The vorticity at which a superconducting disc nucleates in a uniform field

The linearized Ginzburg–Landau operator H = (−i∇ − A)² − 6r² acts on the continuum disc r < 1, with ∂ψ/∂r = −½ψ at r = 1. The field is B = 4, plus a line of 0.5 flux quanta at the centre, where ψ vanishes, so A_φ = 0.5/r + 2r. Which angular factor e^(imφ) has the lowest level E, and what is E?

Bounds, including those on the potential, are rounded outwards (lower ones down, upper ones up). Gaps come from the printed numbers.

The enclosed flux is Φ = 0.5 + 2r² quanta, and sector m has the potential (m − Φ)²/r² − 6r². Since 0.5 ≤ Φ ≤ 2.5, any m < 0 or m > 3 has a higher potential everywhere than the nearer of those two, and can't be lowest. Put x = r² and write the radial function as r^|m − 0.5| f(x). For f > 0 obeying the boundary conditions, a sector's lowest level lies within the range of Hf/f (Barta). When its numerator and denominator are expanded in x^j(1 − x)^(n − j), with n the larger degree, Hf/f is a weighted mean of the ratios of their coefficients. Numerical solutions suggest separating the sectors at −0.1.

The potential alone exceeds 0.2 for m = 0.

m = 1: Hf = −4x f″ − 6f′ − (2 + 2x)f, with f′(1) = −½f(1).
  f = 14 − 3x − x², f′ = −3 − 2x,
  Hf/f = (−10 − 2x + 8x² + 2x³)/(14 − 3x − x²).
The ratios are −10/14 ≈ −0.71, −32/39 ≈ −0.82, −26/35 ≈ −0.74, −2/10 ≈ −0.20, all below −0.1.

m = 2: Hf = −4x f″ − 10f′ − (6 + 2x)f, with f′(1) = −f(1).
  f = 9 − 6x + x², f′ = −6 + 2x,
  Hf/f = (6 − 10x + 6x² − 2x³)/(9 − 6x + x²).
The ratios are 6/9 ≈ 0.67, 8/21 ≈ 0.38, 4/16 ≈ 0.25, 0/4 ≈ 0.00, all above −0.1.

m = 3: Hf = −4x f″ − 14f′ − (10 + 2x)f, with f′(1) = −(3/2)f(1).
  f = 7 − 7x + 2x², f′ = −7 + 4x,
  Hf/f = (28 − 16x − 6x² − 4x³)/(7 − 7x + 2x²).
The ratios are 28/7 ≈ 4.00, 68/14 ≈ 4.86, 46/9 ≈ 5.11, 2/2 ≈ 1.00, all above −0.1.

So the ground state has m = 1. Polynomials fitted to flatten Hf/f about the numerical energies, checked exactly, for it and for m = 2, which lies about 0.889 higher:
degree | E ≥ | E ≤ | m = 2 level ≥ | ≤ | E's gap/splitting | seconds
3 | −0.6210 | −0.6147 | 0.260 | 0.283 | 0.0071 | 0.01
4 | −0.61814 | −0.61745 | 0.271372 | 0.271431 | 7.8e-4 | 0.01
6 | −0.61778661 | −0.61778580 | 0.27140055 | 0.27140088 | 9.1e-7 | 0.01

The candidate sectors' lowest levels are about 3.382 (m = 0), −0.618 (m = 1), 0.271 (m = 2) and 3.618 (m = 3).

The lowest sector as B is scaled, with the flux line fixed:
factor | m | lower | upper
0.3 | 1 | −1.2581 | −1.2580
0.55 | 1 | −1.2744 | −1.2743
0.85 | 1 | −0.9313 | −0.9312
1 | 1 | −0.6178 | −0.6177
1.1 | 1 | −0.3589 | −0.3588
So E is lower at factor 0.55 than at 0.3, although the field is stronger.